Bounds on the lowest ²A₁ and ⁴E levels of three electrons on charges 3/2, 1, 3/2, 3/2 and 3/2 (trigonal bipyramid, R = 1.5 bohr)

Three electrons move in the continuum around fixed point charges: X(1) and X(2) are the poles of a trigonal bipyramid with every edge R, and X(3), X(4) and X(5) go round its equator, where R = 1.5. In atomic units Ĥ = h₁ + h₂ + h₃ + 1/r₁₂ + 1/r₁₃ + 1/r₂₃, with h = −∇²/2 − (3/2)/r_X(1) − 1/r_X(2) − (3/2)/r_X(3) − (3/2)/r_X(4) − (3/2)/r_X(5). Energies omit the Coulomb energy among the centres, 3·(3/2)/1.5 + 6·(9/4)/1.5 + (3/2)/2.449 ≈ 12.612. The point group is C3v, with X(1) at (0, 0, 1.14), X(2) at (0, 0, −1.31) and X(3) at (0.87, 0, −0.09) and the others placed by symmetry. In each of the sectors ²A₁ (totally symmetric) and ⁴E (transforming like x), the levels are E₀ ≤ E₁ ≤ …, with each multiplet counted once. Enclose E₀.

Bounds are rounded outwards (lower ones and ρ down, upper ones up). Percentage gaps come from the printed numbers.

The simplest bound unites the centres. With the hydrogen-like g_A = −∇²/2 − 7/r_A, h = (3/14)g_X(1) + (1/7)g_X(2) + (3/14)g_X(3) + (3/14)g_X(4) + (3/14)g_X(5), so dropping the repulsion and filling each g's shells gives at least −55.125 for doublets (1s² 2s) and −36.75 for quartets (1s 2s 2p). The states of h below −1.15 are counted by the eigenvalues above 1 of its Birman–Schwinger kernel. Expanding that in 1425 Sturmians, with a bound on the rest, shows that eigenvalue number 30 is at most 0.962, so there are only 29: 10×a₁ + 9×e + a₂. Gaussian orbitals |i⟩ approximate those, and 2×a₁ + 2×e more allow for correlation. Bounds on their residuals prove h ≥ Σ eᵢ|i⟩⟨i| − 1.15(1 − P), where P projects on all 35. These are the main ones used below, with their radius about the centre of charge, their mean inverse distance from each kind of centre (which shows where they sit) and their e:

orbital | √⟨r²⟩ | ⟨1/r_X(1)⟩ | ⟨1/r_X(2)⟩ | ⟨1/r_X(3)⟩ | e
1a₁ | 0.990 | 0.91 | 0.72 | 1.06 | −5.516
2a₁ | 1.35 | 1.36 | 0.80 | 0.73 | −4.093
1e | 1.26 | 0.66 | 0.63 | 1.05 | −4.044
3a₁ | 1.67 | 0.81 | 1.14 | 0.68 | −3.041
4a₁ | 2.0 | 0.57 | 0.51 | 0.61 | −2.603
2e | 1.9 | 0.60 | 0.48 | 0.66 | −2.445

Without repulsion a configuration has its bare energy, the sum of its e. Bazley's projection restores part of the repulsion: by Cauchy–Schwarz, 1/r₁₂ is at least the operator that is (Q r₁₂ Q)⁻¹ on a set Q of orbital pairs and 0 elsewhere. One use of it is to split Ĥ into pairs, as half the sum of hᵢ + hⱼ + 2/rᵢⱼ. Each term is then above −8.410 (³A₁) as a triplet and −9.350 (¹A₁) as a singlet. That gives (3/4)(−8.410 − 9.350) ≥ −13.320 for doublets, which have on average 3/2 pairs of each kind, and (3/2)(−8.410) ≥ −12.615 for quartets, whose three pairs are all triplets. With the three projected repulsions kept together, a state with an electron outside P is only known to lie above the other two electrons' bound plus that electron's −1.15. That is a ceiling on the bounds, at −10.154 − 1.15 = −11.304 for doublets and −8.998 − 1.15 = −10.148 for quartets. With all pairs in Q, the sectors with the lowest bounds are:

sector | lowest configuration | bare | configurations | E₀ ≥
²A₁ | (1a₁)² 2a₁ | −5.516 − 5.516 − 4.093 = −15.125 | 2597 | −12.940
²E | (1a₁)² 1e | −5.516 − 5.516 − 4.044 = −15.076 | 4763 | −12.834
²A₂ | 1a₁ (1e)² | −5.516 − 4.044 − 4.044 = −13.604 | 2157 | −11.383
⁴E | 1a₁ 2a₁ 1e | −5.516 − 4.093 − 4.044 = −13.653 | 2178 | −11.818
⁴A₂ | 1a₁ (1e)² | −5.516 − 4.044 − 4.044 = −13.604 | 1078 | −11.743
⁴A₁ | 1a₁ 2a₁ 3a₁ | −5.516 − 4.093 − 3.041 = −12.650 | 1111 | −11.012

The next bare energies in ²A₁ are (1a₁)² 3a₁ at −14.073, 1a₁ (2a₁)² at −13.702 and (1a₁)² 4a₁ at −13.635. The next bare energies in ⁴E are 1a₁ 1e 3a₁ at −12.601, 1a₁ 1e 4a₁ at −12.163 and 1a₁ 2a₁ 2e at −12.054. With Q limited to pairs of the lowest orbitals (32 s in all), the ceiling and the first two levels' bounds are:

orbitals | ²A₁ ceiling | E₀ ≥ | E₁ ≥ | ⁴E ceiling | E₀ ≥ | E₁ ≥
2 | −11.394 | −13.606 | −13.286 | −10.711 | −13.087 | −12.603
4 | −11.363 | −13.255 | −13.077 | −10.192 | −12.012 | −11.930
5 | −11.355 | −13.045 | −12.809 | −10.177 | −11.916 | −11.574
8 | −11.337 | −13.021 | −12.193 | −10.172 | −11.894 | −11.402
13 | −11.329 | −12.987 | −12.123 | −10.160 | −11.855 | −10.925
18 | −11.324 | −12.977 | −12.099 | −10.157 | −11.849 | −10.904
29 | −11.320 | −12.965 | −12.092 | −10.154 | −11.838 | −10.897
31 | −11.307 | −12.951 | −12.070 | −10.150 | −11.830 | −10.882
35 | −11.304 | −12.940 | −12.065 | −10.148 | −11.818 | −10.876

For a normalized ψ of K symmetrized correlated Gaussians, λ = ⟨Ĥ⟩ is an upper bound and r = (Ĥ − λ)ψ is the residual. If λ < ρ ≤ E₁, then (Ĥ − E₀)(Ĥ − ρ) ≥ 0, which gives Temple's E₀ ≥ λ − ‖r‖²/(ρ − λ). Even with half its kinetic energy, h is certified to stay above −6.6. So with T the electrons' kinetic energy and any s > 0, Ĥ + c ≥ (T + s)/2 for c = 19.8 + s/2. Dividing the product by Ĥ + c discounts the residual's short wavelengths, and gives the weighted bound E₀ ≥ λ − μ(ρ + c)/(ρ − λ) for a certified μ ≥ 2⟨r|(T + s)⁻¹|r⟩. Both norms are rounded up far enough to cover the rounding of λ.

²A₁ has ρ = −12.065, s = 2 and c = 20.8:

K | λ | ‖r‖² | μ | Temple's bound | weighted bound | seconds
1 | −12.389 | 6.05 | 0.669 | −31.1 | −30.426 | 0.2
2 | −12.577 | 6.06 | 0.450 | −24.5 | −20.255 | 0.4
4 | −12.697 | 5.19 | 0.253 | −20.91 | −16.194 | 0.9
8 | −12.786 | 3.92 | 0.132 | −18.23 | −14.386 | 2.4
16 | −12.830 | 2.33 | 0.0467 | −15.88 | −13.364 | 8.2
32 | −12.846 | 1.62 | 0.0162 | −14.93 | −13.028 | 27
64 | −12.8520 | 0.957 | 0.00537 | −14.07 | −12.9117 | 88

In the last row ρ − λ = 0.7870, so the weighted bound subtracts 0.00537·8.735/0.7870 ≤ 0.0597.

⁴E has ρ = −10.876, s = 5 and c = 22.3:

K | λ | ‖r‖² | μ | Temple's bound | weighted bound | seconds
1 | −11.288 | 6.08 | 0.497 | −26.1 | −25.069 | 0.2
2 | −11.456 | 5.85 | 0.343 | −21.6 | −18.212 | 0.4
4 | −11.640 | 5.37 | 0.186 | −18.67 | −14.422 | 0.9
8 | −11.711 | 3.61 | 0.0838 | −16.04 | −12.858 | 2.4
16 | −11.746 | 2.56 | 0.0398 | −14.69 | −12.269 | 6.7
32 | −11.762 | 1.73 | 0.0147 | −13.72 | −11.952 | 25
64 | −11.7682 | 1.03 | 0.00491 | −12.93 | −11.8311 | 94

In the last row ρ − λ = 0.8922, so the weighted bound subtracts 0.00491·11.424/0.8922 ≤ 0.0629.

Here are the lower bounds together. In brackets is each one's gap to the best upper bound, relative to the ionization energy (the ion's ground energy, from a separate trial function, less this level's upper bound: −10.109 + 12.852 = 2.743 for ²A₁) and the mean electron repulsion (1.796 for ⁴E).

method | ²A₁ | ⁴E
united centres | −55.125 (1541%) | −36.75 (1391%)
bare | −15.125 (83%) | −13.653 (105%)
pairs | −13.320 (17%) | −12.615 (47%)
Bazley, 35 orbitals | −12.940 (3.2%) | −11.818 (2.8%)
Temple | −14.07 (44%) | −12.93 (65%)
weighted | −12.9117 (2.2%) | −11.8311 (3.5%)
E₀ ∈ | [−12.9117, −12.8520] | [−11.818, −11.7682]

⁴E − ²A₁ is in [1.0340, 1.1435], and the first row whose bound on ⁴E proves that order is "pairs". Adding at least 12.612 for the centres puts ²A₁ above −0.300, at least 3.075 above separated centres with one 1s electron on a charge 3/2, one 1s electron on another charge 3/2 and one 1s electron on another charge 3/2 (−9/8 − 9/8 − 9/8 = −3.375). Adding at least 12.612 for the centres puts ⁴E above 0.794, at least 4.169 above separated centres with one 1s electron on a charge 3/2, one 1s electron on another charge 3/2 and one 1s electron on another charge 3/2. The lowest doublet is ²A₁, as the same methods give ²E ≥ −12.834 and ²A₂ ≥ −11.383. The lowest quartet is ⁴E, as the same methods give ⁴A₂ ≥ −11.743 and ⁴A₁ ≥ −11.012. The last trial functions have these means, which are not bounds (Σ runs over the electrons or their pairs, and equivalent centres are averaged):

state | kinetic energy | r₁₂ | Σ1/rᵢⱼ | Σ1/r_X(1) | Σ1/r_X(2) | Σ1/r_X(3)
²A₁ | 4.122 | 1.72 | 2.109 | 2.998 | 2.269 | 2.737
⁴E | 5.051 | 1.89 | 1.796 | 2.832 | 2.136 | 2.718